Two qubits with YY coupling, and two modes with transverse and longitudinal coupling

With Pauli matrices X, Y, Z and untruncated oscillators a and b, in units of a's quantum,
H = 1.5(Z₁ + Z₂) + 0.25Y₁Y₂ + a†a + 1.5b†b + 0.3(X₁ + X₂)(a + a†) + 0.4Z₂(b + b†).
Bound the ground energy E from below, by sums of squares and by constraints on the ground state's moments.

Bounds are rounded outwards (lower ones down, upper ones up). Gaps and percentages come from the printed numbers.

H is real and commutes with Z₁Z₂(−1)^(a†a). A Ritz state with up to 6 quanta gives E ≤ −3.16289688, which is S ≈ 0.152 below the uncoupled level at −3.0104. Dropping the squares A†A with A = 0.3(X₁ + X₂) + a and 1.5A†A with A = (4/15)Z₂ + b leaves −43/150 + 1.5(Z₁ + Z₂) − 0.18X₁X₂ + 0.25Y₁Y₂, so E ≥ −3.3174, a gap of 1.0 S.

Any other squares A†A may be dropped too, if what remains acts on the qubits alone. Letting A combine a, a†, b, b† and qubit operators of the same symmetry gives −3.1651, closing 99% of that gap. Further terms in A, the best pair first, with the runners-up in brackets:
X₂b and X₂b†: −3.1640, 99% closed (in their place, the pair with X₂a would reach about −3.1640 and that with iY₂b −3.1641).
iY₂b and iY₂b†: −3.16327, 99.8% closed (in their place, the pair with iZ₁Y₂b would reach about −3.16333 and that with Z₁Z₂a −3.16357).

Pruned and rounded, such a certificate is H = R + Σ Qᵢⱼvᵢ†vⱼ, with Q positive semidefinite and given by its lower triangle:
v = (X₁, iY₁, X₂, iY₂, X₁Z₂, a, a†, X₂b),
Q = [0.653; −0.584, 0.525; 0.35, −0.31, 0.472; −0.402, 0.358, −0.492, 0.631; 0.092, −0.083, 0.072, −0.084, 0.019; 0.161, −0.125, 0.189, −0.125, −0.026, 0.962; 0.139, −0.125, 0.111, −0.125, 0.026, 0, 0.038; 0, 0, 0, −0.4, 0, 0, 0, 1.499].
v = (b),
Q = [0.001].
Expanding reproduces H's terms with oscillators, here up to adjoints:
X₁a: 0.161 + 0.139 = 0.3
X₂a: 0.189 + 0.111 = 0.3
Z₂b: 0.4
a†a: 0.962 + 0.038 = 1
b†b: 1.499 + 0.001 = 1.5
iY₁a: 0.125 − 0.125 = 0
iY₂a: 0.125 − 0.125 = 0
X₁Z₂a: −0.026 + 0.026 = 0
What remains is R = −2.338 + 0.332(Z₁ + Z₂) − 0.532X₁X₂ − 0.466Y₁Y₂ − 0.166Z₁Z₂, whose lowest eigenvalue gives E ≥ −3.172. This short version closes 94% of the first gap.

Allowing every A that is linear in the oscillators is the same as minimizing ⟨H⟩ over moments of degree 2 with all ⟨A†A⟩ ≥ 0, and gives −3.1628989. An eigenstate also has ⟨[H, O]⟩ = 0.
A ground state has ⟨O†[H, O]⟩ ≥ 0 as well, since O cannot lower its energy. The cases that limit the fourth moments are
O = a²: ⟨0.6(X₁a†²a + X₂a†²a) + 2a†²a²⟩ ≤ 0.
O = ab: ⟨0.4Z₂a†b†a + 0.3(X₁a†b†b + X₂a†b†b) + 2.5a†b†ab⟩ ≤ 0.
O = b²: ⟨0.8Z₂b†²b + 3b†²b²⟩ ≤ 0.

In the table O runs over the products whose commutator fits the degree, and ⟨Oᵢ†[H, Oⱼ]⟩ is a positive matrix.
constraints | moments | lower bound | gap/S | time
degree 2: squares | 65 | −3.1628989 | 1.3e-5 | 20 ms
and [H, O] | 65 | −3.16289783 | 6.3e-6 | 20 ms
and O†[H, O] | 65 | −3.16289783 | 6.3e-6 | 40 ms
degree 4: squares alone | 291 | −3.1628989 | 1.3e-5 | 0.2 s
and O†[H, O] for O = a², ab, b² | 291 | −3.16289692 | 2.6e-7 | 0.2 s
and [H, O] | 291 | −3.16289690 | 1.3e-7 | 0.3 s
and O†[H, O] | 291 | −3.16289690* | 1.3e-7 | 0.5 s
*Proved, but the solver was too inaccurate to tell whether these constraints give more.
Squares of degree 4 alone gain nothing, as their quartic terms cannot cancel. The solver's residuals are bounded with the ground state's ‖aᵏψ‖ ≤ 0.6ᵏ and ‖bᵏψ‖ ≤ (4/15)ᵏ, which follow from taking those powers for O. Maximizing ⟨H⟩ under the last row's constraints gives E ≤ −3.1628968 with no trial state.

With ⟨H⟩ held below the Ritz bound, the sixth row encloses these moments of the equal mixture of ground states:
moment | first row's optimum (uncertified) | proved
⟨Z₁⟩ | −0.984 | [−0.9838, −0.9837]
⟨Z₂⟩ | −0.985 | [−0.9853, −0.9852]
⟨Y₁Y₂⟩ | −0.081 | [−0.0806, −0.0805]
⟨X₁a⟩ | −0.084 | [−0.0845, −0.0844]
⟨X₂a⟩ | −0.079 | [−0.0788, −0.0787]
⟨Z₂b⟩ | −0.261 | [−0.2609, −0.2608]
⟨a²⟩ | 0.049 | [0.0489, 0.0490]
⟨a†a⟩ | 0.014 | [0.0135, 0.0136]
⟨b†b⟩ | 0.069 | [0.0691, 0.0692]